A lower bound on the ⁴P energy of P¹²⁺, starting from three moments of the distance between electrons

In P¹²⁺, N = 3 electrons move around a fixed nucleus of charge Z = 15. In atomic units their nonrelativistic Hamiltonian is H = Σ h_i + Σ 1/r_ij, with h = −½∇² − Z/r and the second sum over the 3 pairs. We bound E, the lowest energy with total spin S = 3/2, orbital angular momentum L = 1 and even parity, in the continuum and not just in a basis set. H conserves those and the z components of S and L, so we fix them all. States and levels of H always mean those of this sector. Working is shown rounded, but the final bounds have been verified in interval arithmetic from the exact integrals. Bounds on E are rounded outwards, and the windows between them come from the printed numbers. Some other working uses unrounded values, so its last digits may not match, and a number printed as zero may only be small.

Shells and pairs
The levels of h are −Z²/2n², which is −112.5 for the K shell (1s) and −28.125 for the L shell (2s and 2p). Call everything orthogonal to them external, or X. There h ≥ −Z²/18 = −12.50. All the spins are parallel, so the K shell holds at most one electron. The lowest occupation of the shells is KL², with a one-electron energy of −(3/4)Z² = −168.75. Its only ⁴P term comes from the configuration 1s 2p².

The mean of any function of r₁₂ in a pair state is a combination of the direct and exchange radial integrals F^k and G^k of its k-th Legendre component. For Z = 1 these are:
integral | r₁₂ | 1/r₁₂ | 1/r₁₂²
F⁰(1s,2s) | 1007/162 | 17/81 | 0.09007
G⁰(1s,2s) | −896/19683 | 16/729 | 512/10935
F⁰(1s,2p) | 2549/486 | 59/243 | 0.08833
G¹(1s,2p) | −896/2187 | 112/2187 | 256/3645
F⁰(2p,2p) | 1815/256 | 93/512 | 11/210
F²(2p,2p) | −165/256 | 45/512 | 2/21

They scale as 1/Z, Z and Z². Here are the pair states at Z = 15, with the mean number of pairs that the ⁴P term has in each.
pair | number | integrals | ⟨r₁₂⟩ | ⟨1/r₁₂⟩ | ⟨1/r₁₂²⟩
1s2s ³S | 0 | F⁰ − G⁰ | 0.4174 | 2.819 | 9.730
1s2p ³P° | 2 | F⁰ − (1/3)G¹ | 0.3588 | 3.386 | 14.61
2p² ³P | 1 | F⁰ − (1/5)F² | 0.4813 | 2.461 | 7.500

The upper bound
Summed over the pairs, the repulsion is 2·3.386 + 2.461 = 9.23, so the hydrogenic state has the energy −159.52. With Z − q in place of Z in its orbitals, it has −(3/4)(Z² − q²) + 0.6155(Z − q). That is least at q = 0.410, and gives E ≤ −159.64. Hydrogenic orbitals with the separate charges 14.9 for 1s and 13.9 for 2p give E ≤ −159.80.

A first lower bound
Bazley's inequality says that 1/r₁₂ ≥ Π(Π r₁₂ Π)⁻¹Π for any projector Π on pair states. For each pair we may choose Π according to where the other electrons are, since that commutes with everything that acts on the pair. Take Π to project on the KL or LL pair states, whichever makes the number of K electrons 1, and Π = 0 if neither does. The resulting Hamiltonian conserves the occupation of the shells. With one K electron, each pair within the K and L shells keeps a repulsion of 1/⟨r₁₂⟩. All other pairs keep nothing.

In KL² the repulsion kept is 2·2.787 + 2.078 = 7.65, which gives an energy of −161.10. Each other occupation that occurs in the sector has a floor under its energy.
occupation | one-electron energy ≥ | lowest term | repulsion kept | floor
KLX | −153.12 | 1s 2s ³S | 2.40 | −150.73
KX² | −137.50 | – | 0 | −137.50
L³ | −84.38 | – | 0 | −84.38
L²X | −68.75 | – | 0 | −68.75
LX² | −53.12 | – | 0 | −53.12
The only remaining occupation that symmetry doesn't rule out is X³, with a floor of −37.50.
Every floor is higher, so E ≥ −161.10.

Spending the spare energy
The other occupations have energy to spare, and we can trade it for more repulsion in the lowest one. Write V = 1/r₁₂, W = Π(Π r₁₂ Π)⁻¹Π and Q = 1 − Π. Bazley's inequality loses Δ = ΠVΠ − W. For any operator Y, expanding (1 − r₁₂Y)†V(1 − r₁₂Y) ≥ 0 gives V ≥ Y + Y† − Y†r₁₂Y. With Y = (1 − τ)W + τVΠ, that is V ≥ ΠVΠ − (1 − τ)²Δ + τ(QVΠ + ΠVQ). The last term takes the pair out of Π, and we remove it by completing a square with any κ > 0:
V ≥ ΠVΠ − (1 − τ)²Δ − τ²σ²/κ − κQ, where σ² = ΠV²Π − (ΠVΠ)².
The best τ is Δκ/(Δκ + σ²), which recovers τΔ. In return, a pair that is outside Π now attracts with strength κ. We use this only where the other electrons' shells are those of KL² less a pair in Π, with its own κ and τ for KL and LL pairs, and keep Bazley's inequality elsewhere.

For example, 1s2p ³P° has Δ = 3.386 − 1/0.3588 = 0.599 and σ² = 14.61 − 3.386² = 3.14. For small κ a class of pairs recovers about κΔ²/σ². Q can be divided as well. Let a pair with both electrons external pay κ′ in place of κ. If σ′² is the share of σ² that comes from such states, then σ²/κ becomes (σ² − σ′²)/κ + σ′²/κ′. Finding σ′² takes further exact integrals, beyond the three moments. Summed over the pairs:
pairs | Δ | σ² | σ′² | Δ²/σ²
KL | 1.20 | 6.28 | 1.97 | 0.23
LL | 0.383 | 1.44 | 0.812 | 0.10

Each other occupation pays for every pair whose removal leaves the same shells as removing a pair from KL². Its spare energy, the height of its floor above −161.10, has to cover both that payment and the gain in the bound.
occupation | spare energy | payment
KLX | 10.37 | κ_KL + κ_LL
KX² | 23.60 | κ′_LL
L³ | 76.72 | 3κ_KL
L²X | 92.35 | 2κ_KL
LX² | 108.0 | κ′_KL

The occupation with the least to spare for each payment is KLX. A unit of its spare energy buys at first 0.23 from KL pairs or 0.10 from LL pairs, if κ′ = κ. We optimize the prices in several forms, to two digits, and note which occupation has the least left over.
form | κ_KL | κ_LL | κ′_KL | κ′_LL | least left over | gain
all equal | 4.7 | 4.7 | 4.7 | 4.7 | KLX | 0.78
only KL pairs | 9.5 | 0 | 9.5 | 0 | KLX | 0.77
only LL pairs | 0 | 10 | 0 | 10 | KLX | 0.28
κ′ = κ in each class | 7.3 | 2.2 | 7.3 | 2.2 | KLX | 0.84
all free | 7 | 2.3 | 100 | 22 | KLX | 0.99

The proof
KL pairs: σ²/κ is 4.31/7 + 1.97/100 = 0.636, so take τ = 0.65 ≈ 1.20/(1.20 + 0.636). The loss is 0.35²·1.20 + 0.65²·0.636 = 0.415.
LL pairs: σ²/κ is 0.632/2.3 + 0.812/22 = 0.312, so take τ = 0.55 ≈ 0.383/(0.383 + 0.312). The loss is 0.45²·0.383 + 0.55²·0.312 = 0.172.
So KL² keeps a repulsion of 9.23 − 0.58 = 8.65, for an energy of −160.10. After paying, the lowest other floors are −150.73 − 7 − 2.3 = −160.03 for KLX, −137.50 − 22 = −159.50 for KX² and −53.12 − 100 = −153.12 for LX².

Result
−160.11 ≤ E ≤ −159.80. The window of 0.31 is 3.4% of the hydrogenic state's repulsion, where Bazley's inequality alone left 1.30. For comparison, we try the hydrogenic states of two other terms, each at its best q. Only 1s 2s 2p ⁴P° comes out below our window. It has a repulsion of 0.5465Z, so with q = 0.364 its energy is at most −160.65. That proves that the lowest ⁴P state lies at least 0.54 above the lowest ⁴P° state.